Barta's bound for the Heisenberg model on a 10-site fragment of the body-centred cubic lattice

For 10 spins 1/2, H = Σ Sᵢ·Sⱼ over 14 bonds: 1–2, 1–3, 2–4, 3–4, 3–5, 3–6, 3–7, 4–8, 5–8, 6–8, 7–8, 7–9, 8–10, 9–10. Bound the lowest energy E with total Sᶻ = 1, and the step from E to the lowest energy with Sᶻ = 2.

Bounds are rounded outwards (lower ones down, upper ones up) unless marked “about”. Errors and the step's range come from the printed bounds.

Rotating the sublattice {2,3,8,9} by π about z (Marshall) makes every exchange element −1/2, so E ≥ min Hψ/ψ for any ψ > 0 on the 210 configurations with 4 spins down. By Lieb–Mattis the ground state has spin (6 − 4)/2 = 1, so E is its energy. If a counts antiparallel bonds, ψ = 1 has Hψ/ψ = 3.5 − a. As a is at most 14 and averages 14×2×4×6/(10×9) = 112/15, −10.5 ≤ E ≤ −3.966.

Take ψ = tᵃ with t = 1.3. Exchanging an antiparallel bond's spins adds −½t^(the change in a) to the diagonal energy. The worst configuration at each a:
a | configurations | down spins of the worst | Hψ/ψ
14 | 1 | {2,3,8,9} | −3.5 − ½(2t⁻² + 2t⁻³ + 6t⁻⁵ + 4t⁻⁶) ≥ −5.770
12 | 2 | {1,3,8,9} | −2.5 − ½(t² + 2t⁻² + 3t⁻³ + 2t⁻⁴ + 3t⁻⁵ + t⁻⁶) ≥ −5.478
11 | 2 | {2,3,7,8} | −2 − ½(t³ + t⁻¹ + t⁻² + 6t⁻³ + 2t⁻⁴) ≥ −5.495
10 | 15 | {1,4,8,9} | −1.5 − ½(t² + t + 4t⁻¹ + 3t⁻² + t⁻³) ≥ −5.649
9 | 32 | {1,4,7,8} | −1 − ½(4t + 2 + 2t⁻¹ + t⁻²) ≥ −5.666
8 | 45 | {2,5,7,8} | −0.5 − ½(t³ + t² + 3t + 2 + t⁻¹) ≥ −5.779
7 | 54 | {2,4,7,8} | −½(t⁴ + 2t² + 4t) ≥ −5.719
6 | 40 | {1,3,7,9} | 0.5 − ½(t⁶ + 3t² + 2t) ≥ −5.749
5 | 16 | {1,3,5,6} | 1 − ½(2t⁴ + 2t³ + t²) ≥ −4.899
4 | 3 | {1,2,9,10} | 1.5 − ½(2t⁵ + 2t³) ≥ −4.410
So E ≥ −5.779. Raising t worsens the row a = 8, and lowering it a = 14. Numerically, those values of a hold 14% and 33% of the true state's weight.

For comparison, H is the sum of the stars of 2 and 5 bonds around {2,3,8,9}, with the minima −(2 + 2)/4 and −(5 + 2)/4, so E ≥ −2×1 − 2×1.75 = −5.5.

The eigenvector certifies −5.24237 ≤ E ≤ −5.24236. Barta's and Rayleigh's bounds, each optimized, with parameters counted after symmetry and errors relative to that upper end:
  tᵃ (1 parameter): −5.775 (10%) and −4.914 (6.3%)
  a factor per bond and site (10 parameters): −5.485 (4.6%) and −5.151 (1.7%)
  + pairs at distance 2 (19 parameters): −5.381 (2.6%) and −5.227 (0.29%)
  + all pairs (20 parameters): −5.366 (2.4%) and −5.227 (0.29%)
Rayleigh's best t is about 1.407, and at its unrounded value Barta's bound is about −7.8.

With 3 spins down, such functions give [−4.286, −4.1]. So by them alone the step lies between −4.286 + 5.227 = 0.941 and −4.1 + 5.366 = 1.266. That sector's eigenvector certifies [−4.11856, −4.11855], and the two eigenvectors narrow the difference to [1.1238, 1.12382].